The saturation field of the spin-½ Heisenberg sawtooth chain

Each cell n ∈ ℤ has spins aₙ and bₙ of length ½ (ħ = 1), and

H = H₀ − h Sᶻ_total, with H₀ = Σₙ [aₙ·bₙ + bₙ·aₙ₊₁ + 2 aₙ·aₙ₊₁].

Bracket h_sat, the least h at which the polarized state is a ground state.

Upper bounds are rounded up, after adding a tiny safety margin.

The polarized state has ⟨H₀⟩ = 2 × 1/4 + 2 × 1/4 = 1 per cell. A magnon (one spin lowered by a step) of momentum k costs an eigenvalue of h + T, where the Hermitian matrix T has

T_aa = −3 + 2 cos k, T_bb = −1, T_ab = 0.5 (1 + e^(−ik)).

With u = cos k, det(h + T) = h² + 2uh − 4h − 2.5u + 2.5. This is h(h − 2) at k = 0 and (h − 5)(h − 1) at k = π. Over all k, the largest root in h occurs at k = π. Below it a magnon lowers the energy, so h_sat ≥ h₁ = 5, where det(h + T) = 7.5(u + 1).

For each spin let ν = ½ − Sᶻ and β = S⁺. Then, summing the quadratic form over sites, H = const + β†(h + T)β + V, with

V = Σₙ [ν(aₙ)ν(bₙ) + ν(bₙ)ν(aₙ₊₁) + 2 ν(aₙ)ν(aₙ₊₁)].

At h = 5, with |A|² = A†A, β†(h + T)β = Σₙ [(1/16) |a⁺ₙ + 8b⁺ₙ + a⁺ₙ₊₁|² + (15/16) |a⁺ₙ + a⁺ₙ₊₁|²]. Every part is nonnegative at h₁, so h_sat = h₁ exactly.

For comparison, H is the sum of the translates of

K = a₁·b₁ + b₁·a₂ + 2 a₁·a₂ − h[(1/2) (aᶻ₁ + aᶻ₂) + bᶻ₁],

whose polarized state lies below all its states with 1, 2 and 3 magnons beyond h ≈ 5.00000, 1.667 and 0.000, so h_sat ≤ 5.00001.

With coupling g on aₙ·aₙ₊₁, the cluster b₁…b₃ confirms each h₁ as h_sat to 0.00001:

g | h₁ | reached at
−2 | 2 | k = 0
0.5 | 2 | every k
1 | 3 | k = π
3 | 7 | k = π
4 | 9 | k = π
6 | 13 | k = π